Lower bounds from smaller clusters, for charges (−1, −1, −1, −1, +3) of masses (1.5, 1.5, 1.5, 1.5, 1)

Five point charges move in continuous three-dimensional space, with H = Σ pᵢ²/2mᵢ + Σᵢ<ⱼ qᵢqⱼ/rᵢⱼ and ħ = 1. Particles 1 to 5 have charges −1, −1, −1, −1, +3 and masses 1.5, 1.5, 1.5, 1.5, 1. E is the bottom of the spectrum, at zero total momentum. No exclusion principle is imposed, as if identical particles were bosons or all had different internal states. Labels such as 15 name groups of particles. Bound E by splitting H.

Bounds are rounded outwards (lower ones down, upper ones up). Gaps, and percentages of them, come from the printed numbers.

If H is split into pieces, E is at least the sum of their ground energies. An attraction −g/r with kinetic energy νk²/2, where the momentum k is conjugate to the separation, has the ground energy −g²/(2ν). An isolated pair has ν = 1/mᵢ + 1/mⱼ:
attracting pairs | g | ν | energy alone
15, 25, 35, 45 | 3 | 5/3 | −2.7

Drop the repulsions (12, 13, 14, 23, 24, 34) and divide each particle's kinetic energy equally among its attractions. Rounded down, the pairs get ν₁₅ = ν₂₅ = ν₃₅ = ν₄₅ = 11/12, so E ≥ −½[4 × 9/(11/12)] ≥ −19.637. Tuning the shares was found to gain under 1%.

At zero total momentum p₁ can be eliminated, and any combination Σcₙpₙ with cⱼ − cᵢ = 1 (and c₁ = 0) is conjugate to the separation of i and j. A semidefinite program picks
k₁₅ = 0.71p₂ + 0.71p₃ + 0.71p₄ + p₅, ν₁₅ = 1.322
k₂₅ = −0.71p₂ + 0.29p₅, ν₂₅ = 1.322
k₃₅ = −0.71p₃ + 0.29p₅, ν₃₅ = 1.322
k₄₅ = −0.71p₄ + 0.29p₅, ν₄₅ = 1.322
To three decimals, Σνk² is 1.333p₂² + 1.333p₃² + 1.333p₄² + 1.656p₅² + 1.333p₂·p₃ + 1.333p₂·p₄ + 1.333p₂·p₅ + 1.333p₃·p₄ + 1.333p₃·p₅ + 1.333p₄·p₅, and twice the kinetic energy is 1.333p₂² + 1.333p₃² + 1.333p₄² + 1.667p₅² + 1.333p₂·p₃ + 1.333p₂·p₄ + 1.333p₂·p₅ + 1.333p₃·p₄ + 1.333p₃·p₅ + 1.333p₄·p₅. Unrounded, the latter minus the former is positive semidefinite. So E ≥ −½[4 × 9/1.322] ≥ −13.616.

A triple can also keep part of a repulsion. Each takes a positive part of the kinetic form, which fixes its three ν (rounded here, with their shares of the isolated values; the rest of each is spent in triples that lack that pair). Its energy is at least inf (hφ)/φ for its Hamiltonian h and any φ > 0 (Barta). Here log φ is a polynomial of 255 terms in compactified distances, and Bernstein expansions verify the infimum. With optimized shares:
125 (and likewise 135, 145, 235, 245, 345): potential −1/r₁₅ − 1/r₂₅ + 1/r₁₂, with ν₁₅ = 0.5166 (31%), ν₂₅ = 0.5166 (31%), ν₁₂ = 0.1916 (14%). Its pair 15 alone would have −0.9679, and the triple is above −1.0475.
So E ≥ −6 × 1.0475 ≥ −6.285.

From above, 300 correlated Gaussians give E ≤ −5.740, in ball arithmetic. Relative to that energy:
pieces | E ≥ | gap | seconds
pairs, equal shares | −19.637 | 242% | –
pairs, mixed momenta | −13.616 | 137% | 0.02
triples | −6.285 | 9.5% | 30
Thus −6.285 ≤ E ≤ −5.740, from the row for triples. Triples close 93% of the gap that pairs leave.

The rest is uncertified. The triples' own trial energies add up to −6.255, so up to about 5.5% of their gap comes from bounding them, and the rest from the splitting. With the repulsions dropped, the best triples would give about −13.4. In the Gaussian state the repulsion is 4.92 (12, 13, 14, 23, 24, 34), or 62% of the pairs' gap of 7.876.

The relaxations' optimal ⟨1/r⟩, beside the Gaussian state's:
pairs | coupling | pairs' optimum | triples' optimum | Gaussians
12, 13, 14, 23, 24, 34 | +1 | dropped | 0.70 | 0.820
15, 25, 35, 45 | −3 | 2.27 | 1.4 | 1.37